A bulk donor with Weyl spin–orbit coupling

In effective atomic units, H = ½p² + 0.6σ·p − 1/r, with Pauli matrices σ. Enclose E, the second level with total angular momentum J = 1/2, in the 3D continuum.

Bounds are rounded outwards (lower ones down, upper ones up), and each ε up to which W ≥ 0 is proved is rounded down. Gaps and percentages come from the printed numbers.

Without the attraction, H₀ has the lowest band ½p² − √((0.6p_x)² + (0.6p_y)² + (0.6p_z)²). Its minimum is at |p| = 0.6, where the energy is E₀ = −0.6²/2 = −0.18.

Giving 0.225p² to the attraction puts its second level in this sector, n = 2, at −0.125/0.45. Then the band of H₀ − 0.225p² starts at −0.6²/1.1 = −18/55. Together, E ≥ −0.6051.

To prove E ≥ ε, show that H − ε has at most one negative eigenvalue. For a share t of the kinetic energy, write H − ε = [t(p² + λ²)/2 − 1/r] + W. The bracket is diagonal in the Sturmians, which are Coulomb functions with the common exponent λ and ⟨1/r⟩ = 1, here times i^ℓ. Its entries are tλn − 1, with n = radial nodes + ℓ + 1, so only the first few are negative. If W ≥ 0, then W ≥ WP(PWP)⁻¹PW for any projector P (Aronszajn), and with P on a few Sturmians that leaves a finite matrix.

Now P takes all Sturmians with n ≤ N. The upper bound is Rayleigh–Ritz's in the same shells, with its own λ, and both are checked in interval arithmetic.
N | functions | λ | t | lower | upper | gap/binding | seconds, given λ
2 | 3 | 1.1 | 0.36 | −0.500 | −0.12 | 1.7 | 0.008
3 | 5 | 0.95 | 0.35 | −0.443 | −0.360 | 0.37 | 0.007
5 | 9 | 0.95 | 0.31 | −0.4050 | −0.3980 | 0.032 | 0.007
7 | 13 | 0.95 | 0.31 | −0.40165 | −0.40127 | 0.0017 | 0.007
10 | 19 | 0.95 | 0.31 | −0.4014858 | −0.4014824 | 1.5e-5 | 0.008
14 | 27 | 0.95 | 0.31 | −0.4014845129 | −0.4014845087 | 1.9e-8 | 0.008
The binding energy obeys 0.2214845087 ≤ E₀ − E ≤ 0.2214845129, and relative gaps use its lower end. The earlier lower bound falls short of the best upper one by 92% (shared kinetic energy).

At N = 10 and λ = 0.95, a small t leaves more Sturmians with tλn < 1, and a large t makes W ≥ 0 fail sooner:
t | 1/(tλ) | W ≥ 0 is proved up to ε = | lower
0.03 | 35.1 | −0.1992 | none found
0.08 | 13.2 | −0.2318 | none found
0.2 | 5.26 | −0.3153 | −0.4014910
0.31 | 3.40 | −0.4008 | −0.4014858
0.61 | 1.73 | −0.7369 | −0.737

The best Ritz function's moments (uncertified) are ⟨1/r⟩ ≈ 0.352, ⟨r⟩ ≈ 3.75 and ⟨σ·p⟩ ≈ −0.752. The weights of ℓ = 0 and 1 are 0.5632 and 0.4368.

Other levels, bounded the same way:
sector | level | lower | upper | level − E ≥ | ≤
J = 3/2 | 1 | −0.48448 | −0.48447 | −0.08300 | −0.08298
J = 5/2 | 1 | −0.37600 | −0.37598 | 0.02548 | 0.02551
J = 1/2 | 1 | −0.89345 | −0.89343 | −0.49197 | −0.49194

Varying a factor on the coupling:
factor | E₀ | binding at least | at most
0.3 | −0.0162 | 0.14743 | 0.14745
0.7 | −0.0882 | 0.19209 | 0.19210
1 | −0.18 | 0.22148 | 0.22149
1.4 | −0.3528 | 0.25453 | 0.25454